An electron and a repulsive charge in a spherical cavity with a harmonic potential: hypervirial bounds

In effective atomic units, H = −½∇² + 1/r + 0.00125r² acts in the 3D continuum region r < 6, with ψ = 0 at r = 6. Use moments of the density to locate E, the second level with ℓ = 0, and its force on the wall at r = R = 6, meaning −∂E/∂R at fixed potential. Levels are counted within that sector.

Bounds, including intermediate ones, are rounded outwards (lower ones down, upper ones up). Gaps come from the printed numbers.

With r = 6x and e = 72E, u = r × (radial function) obeys −u″ + Qu = eu, where Q = 12/x + (81/25)x². Let ∫u² dx = 1 and w = u′(1)². For g(0) = 0, the commutator with g∂ + ∂g gives ⟨Dg⟩ = g(1)w, where Dg = ½g‴ + 2(e − Q)g′ − Q′g. So
  g = x: w = 2e − 12⟨1/x⟩ − (324/25)⟨x²⟩
  g = x²: w = 4e⟨x⟩ − 36 − (486/25)⟨x³⟩
  g = x³: w = 6e⟨x²⟩ + 3 − 60⟨x⟩ − (648/25)⟨x⁴⟩
  g = x⁴: w = 8e⟨x³⟩ + 12⟨x⟩ − 84⟨x²⟩ − (162/5)⟨x⁵⟩
  g = x⁵: w = 10e⟨x⁴⟩ + 30⟨x²⟩ − 108⟨x³⟩ − (972/25)⟨x⁶⟩
  g = x⁶: w = 12e⟨x⁵⟩ + 60⟨x³⟩ − 132⟨x⁴⟩ − (1134/25)⟨x⁷⟩
  g = x⁷: w = 14e⟨x⁶⟩ + 105⟨x⁴⟩ − 156⟨x⁵⟩ − (1296/25)⟨x⁸⟩
  g = x⁸: w = 16e⟨x⁷⟩ + 168⟨x⁵⟩ − 180⟨x⁶⟩ − (1458/25)⟨x⁹⟩
If Dg > 0 inside and g(1) ≤ 0, the two sides have opposite signs, so no level has that e. Dg is linear in e, so checking two energies excludes all between. The windows below are placed knowing the levels, from local-energy bounds.

g = −2x² + 13x³ − 124x⁴ + 467x⁵ − 752x⁶ + 545x⁷ − 147x⁸ has g(1) = 0 and
  x·Dg = e(−8x² + 78x³ − 992x⁴ + 4670x⁵ − 9024x⁶ + 7630x⁷ − 2352x⁸) + 111x − 2268x² + 24426x³ − (2387928/25)x⁴ + (3903801/25)x⁵ − (528492/5)x⁶ + (207576/25)x⁷ + (852768/25)x⁸ − (141264/5)x⁹ + (214326/25)x¹⁰.
At e = 45 that is 111x − 2628x² + 27936x³ − (3503928/25)x⁴ + (9157551/25)x⁵ − (2558892/5)x⁶ + (8791326/25)x⁷ − (1793232/25)x⁸ − (141264/5)x⁹ + (214326/25)x¹⁰, which stays above 1.5x on 0 < x < 1, coming closest near x = 0.45.
At e = 53 that is 111x − 2692x² + 28560x³ − (3702328/25)x⁴ + (10091551/25)x⁵ − (2919852/5)x⁶ + (10317326/25)x⁷ − (2263632/25)x⁸ − (141264/5)x⁹ + (214326/25)x¹⁰, which stays above x on 0 < x < 1, coming closest near x = 0.77.
This excludes 45 ≤ e ≤ 53.

g = −14x² + 147x³ − 1041x⁴ + 3804x⁵ − 7213x⁶ + 7305x⁷ − 3768x⁸ + 780x⁹ has g(1) = 0 and
  x·Dg = e(−56x² + 882x³ − 8328x⁴ + 38040x⁵ − 86556x⁶ + 102270x⁷ − 60288x⁸ + 14040x⁹) + 945x − 21312x² + 201564x³ − (21083496/25)x⁴ + (42883269/25)x⁵ − (8694378/5)x⁶ + (18172512/25)x⁷ + (4201542/25)x⁸ − (1893456/5)x⁹ + (5493744/25)x¹⁰ − 50544x¹¹.
At e = 57 that is 945x − 24504x² + 251838x³ − (32950896/25)x⁴ + (97090269/25)x⁵ − (33362838/5)x⁶ + (163907262/25)x⁷ − (81708858/25)x⁸ + (2107944/5)x⁹ + (5493744/25)x¹⁰ − 50544x¹¹, which stays above 0.54x on 0 < x < 1, coming closest near x = 0.36.
At e = 59 that is 945x − 24616x² + 253602x³ − (33367296/25)x⁴ + (98992269/25)x⁵ − (34228398/5)x⁶ + (169020762/25)x⁷ − (84723258/25)x⁸ + (2248344/5)x⁹ + (5493744/25)x¹⁰ − 50544x¹¹, which stays above 0.98x on 0 < x < 1, coming closest near x = 0.35.
This excludes 57 ≤ e ≤ 59.

Local-energy bounds show that the second level is the only one between e = 59 and 102, with the next Δ ≈ 55.1 higher. For each degree of g, linear programs extend chains of excluded windows inwards from those two values until the steps become small, each aimed part of the way to the known level and checked exactly. On what is left, any g with g(1) = 1 puts w between the extremes of Dg.
degree | new windows | e ≥ | e ≤ | gap/Δ | w ≥ | w ≤ | seconds
4 | 0 | 59 | 102 | 0.78 | – | – | 0.05
6 | 0 | 59 | 102 | 0.78 | – | – | 0.07
8 | 0 | 59 | 102 | 0.78 | – | – | 0.08
10 | 4 | 65 | 102 | 0.67 | – | – | 0.2
12 | 12 | 68.2 | 75.2 | 0.13 | 78 | 116 | 0.5
14 | 14 | 71.7 | 74.3 | 0.047 | 100 | 114 | 0.7
16 | 13 | 72.8 | 74.1 | 0.024 | 106.7 | 113.7 | 0.8
The best of these give 1.011 ≤ E ≤ 1.030, and the force w/(2R³) = w/432 lies between 0.246 and 0.264.

The eigenfunction has e ≈ 74.0, ⟨1/x⟩ ≈ 2.527, ⟨x⟩ ≈ 0.5202 and ⟨x²⟩ ≈ 0.3295 (uncertified), so the first relation reads w ≈ 148.0 − 30.3 − 4.3 ≈ 113.